Exactly solvable pieces for the spin-1/2 Heisenberg model on the bilayer martini lattice, J = (1, −1/2, −1, 2/3)

Spins 1/2 sit on the infinite bilayer martini lattice. Its 2D cell has eight sites (A1 to A6, B1, B2), and B1(0,−1) is B1 shifted by (0,−1) cells. Each cell's 16 bonds form four symmetry classes:
class 1, J₁ = 1: A1–A2, A1–A4, A2–A4, A3–A5, A3–A6, A5–A6 (in a layer, making triangles)
class 2, J₂ = −1/2: A1–B1(0,−1), A2–B1(−1,0), A3–B2(−1,0), A4–B1, A5–B2, A6–B2(0,−1) (in a layer, making three-arm stars)
class 3, J₃ = −1: A1–A6, A2–A3, A4–A5 (rungs, making dimers)
class 4, J₄ = 2/3: B1–B2 (rungs, making dimers)
H = Σ J Sᵢ·Sⱼ counts each bond once, with ħ = 1. Bound the ground-state energy per site, e.

Decimal bounds are rounded outwards (lower ones down, upper ones up). Gaps and percentages come from the printed numbers.

Let cₖ be the mean of ⟨S·S⟩ over class k. The classes have 3/4, 3/4, 3/8 and 1/8 bonds per site, so e = (3/4)c₁ − (3/8)c₂ − (3/8)c₃ + (1/12)c₄. An operator inequality on a small piece, averaged over its symmetry copies, constrains c₁, c₂, c₃ and c₄ in any state. Minimizing e under such constraints gives a lower bound. A piece's sites are numbered as listed, and a sum of spins shares its letter with its quantum number.

Single bonds allow −3/4 ≤ c₁, c₂, c₃, c₄ ≤ 1/4, so e ≥ −13/16, with the optimum c = (−3/4, 1/4, 1/4, −3/4).

Stars.
(a) On the two-arm star {A1, A2, A4}, K = S₂+S₃ and T = S₁+K give S₁·K = (1/2)T(T+1) − (1/2)K(K+1) − 3/8, with minimum −1 at (K, T) = (1, 1/2) (next 0 at (0, 1/2), then 1/2 at (1, 3/2)). Its two bonds of class 1 give 2c₁ ≥ −1, which the last optimum's −3/2 violates.
By c₂ ≤ 1/4, c₃ ≤ 1/4, c₄ ≥ −3/4 and (a), e = (3/8)(−c₂) + (3/8)(−c₃) + (1/12)c₄ + (3/8)(2c₁) ≥ −3/32 − 3/32 − 1/16 − 3/8 = −5/8, now at c = (−1/2, 1/4, 1/4, −3/4).

Simplices.
(b) On the triangle {A1, A2, A4}, T = S₁+S₂+S₃ gives S₁·S₂ + S₁·S₃ + S₂·S₃ = (1/2)T(T+1) − 9/8, with minimum −3/4 at T = 1/2 (next 3/4 at 3/2). Its three bonds of class 1 give 3c₁ ≥ −3/4, which the last optimum's −3/2 violates.
By c₂ ≤ 1/4, c₃ ≤ 1/4, c₄ ≥ −3/4 and (b), e = (3/8)(−c₂) + (3/8)(−c₃) + (1/12)c₄ + (1/4)(3c₁) ≥ −3/32 − 3/32 − 1/16 − 3/16 = −7/16, now at c = (−1/4, 1/4, 1/4, −3/4).

Complete multipartite pieces gain nothing, as c = (−1/4, 1/4, 1/4, −3/4) still satisfies both inequalities kept for these pieces: 2c₁ + 2c₃ ≥ −2, from equal weights on the square {A1, A3, A2, A6} (opposite corners first); and 2c₂ + c₃ + c₄ ≥ −2, from equal weights on the square {A1, B2(0,−1), A6, B1(0,−1)} (opposite corners first).

Pieces with weighted inner bonds.
(c) On the tailed triangle {A1, A6, A2, A4}, K = S₃+S₄, L = S₂+K and T = S₁+L give 2S₁·L + S₃·S₄ = T(T+1) − L(L+1) + (1/2)K(K+1) − 3/2, with minimum −9/4 at (K, L, T) = (0, 1/2, 0) and (1, 3/2, 1) (next −5/4 at (1, 1/2, 0)). Its bonds 1–3, 1–4, 3–4 (class 1) and 1–2 (class 3), counted with their weights, give 5c₁ + 2c₃ ≥ −9/4, which the last optimum's −3/4 satisfies.
They gain nothing, as c = (−1/4, 1/4, 1/4, −3/4) still satisfies all 7 inequalities kept for these pieces. The others aren't listed here.

Trial states give upper bounds.
Point the spins in a plane, with A1 at 0°, A2 at 120°, A3 at 120°, A4 at 240°, A5 at 240°, A6 at 0°, B1 at 240°, B2 at 240°, and turn them by 120° and 240° per cell along the two axes. Then c₁ = (1/4)cos 120°, c₂ = (1/4)cos 0°, c₃ = (1/4)cos 0° and c₄ = (1/4)cos 0°, so e ≤ −25/96 < −0.2604.
Put A2 and A3 down and A1, A4, A5, A6, B1 and B2 up, reversing with each step along the first axis. Then 4 of 6, 0 of 6, 0 of 3 and 0 of 1 bonds are antiparallel, so c = (−1/12, 1/4, 1/4, 1/4) and e ≤ −11/48 < −0.2291.
On each antiparallel bond, with i up and j down, now apply exp(−2iθ SˣᵢSʸⱼ), and write s = sin θ, u = cos θ. These gates commute, and a partner of spin S shortens a site's mean spin by u^(2S). Summing 2S over a site's partners gives m = 1 (A1, A4, A5, A6), 2 (A2, A3) and 0 (B1, B2). With g = uᵐ⁻¹, a gated bond's ⟨S·S⟩ is multiplied by gᵢgⱼ + s(gᵢ + gⱼ), and any other's by u^(2S) for each partner that its ends don't share:
  c₁ = 1/12 − (1/6)u − (1/6)s − (1/6)su
  c₂ = (1/6)u + (1/12)u²
  c₃ = (1/6)u² + (1/12)u⁴
  c₄ = 1/4
At s = 0.43, c ≈ (−0.20351, 0.21840, 0.19122, 0.25) and e ≤ −0.2854.
Or isolate the bonds {A1, A2} and {A3, A6}, the bond {A4, A5} and the bond {B1, B2}, repeated in every cell. Rotation-averaged ground states make all other bonds vanish. So e ≤ (−2 × 3/4 − 1/4 − 1/2)/8 = −9/32 = −0.28125.

Each row keeps the pieces above it, except in the last column. Gaps run from the exact fractions above to the −0.2854 of the gated state, relative to its magnitude.
pieces added | inequalities kept for these pieces (the strongest for each left side) | e ≥ | gap | e ≥ from these and single bonds
single bonds | 8 | −0.8125 | 185% | −0.8125
stars | 12 | −0.6250 | 119% | −0.6250
simplices | 1 | −0.4375 | 53% | −0.4375
complete multipartite pieces | 2 | −0.4375 | 53% | −0.8125
pieces with weighted inner bonds | 7 | −0.4375 | 53% | −0.6625
The last column also rests on:
  for pieces with weighted inner bonds, e = (3/8)(−c₂) + (27/40)(−c₃) + (1/12)c₄ + (3/20)(5c₁ + 2c₃) ≥ −3/32 − 27/160 − 1/16 − 27/80 = −53/80
Of the inequalities kept in all rows together, 17 aren't printed above, as no bound in the table needs them.

So −0.4375 ≤ e ≤ −0.2854. The gated state leaves slack 0.0316 in c₂ ≤ 1/4, 0.0588 in c₃ ≤ 1/4, 1.0000 in c₄ ≥ −3/4 and 0.1395 in (b). Multiplied by 3/8, 3/8, 1/12 and 1/4, that is 8%, 14%, 55% and 23% of the gap of 0.1521. With e ≤ −0.2854, single bonds and the lettered inequalities force −0.250 ≤ c₁ ≤ −0.047; c₂ ≥ −0.156; c₃ ≥ −0.156.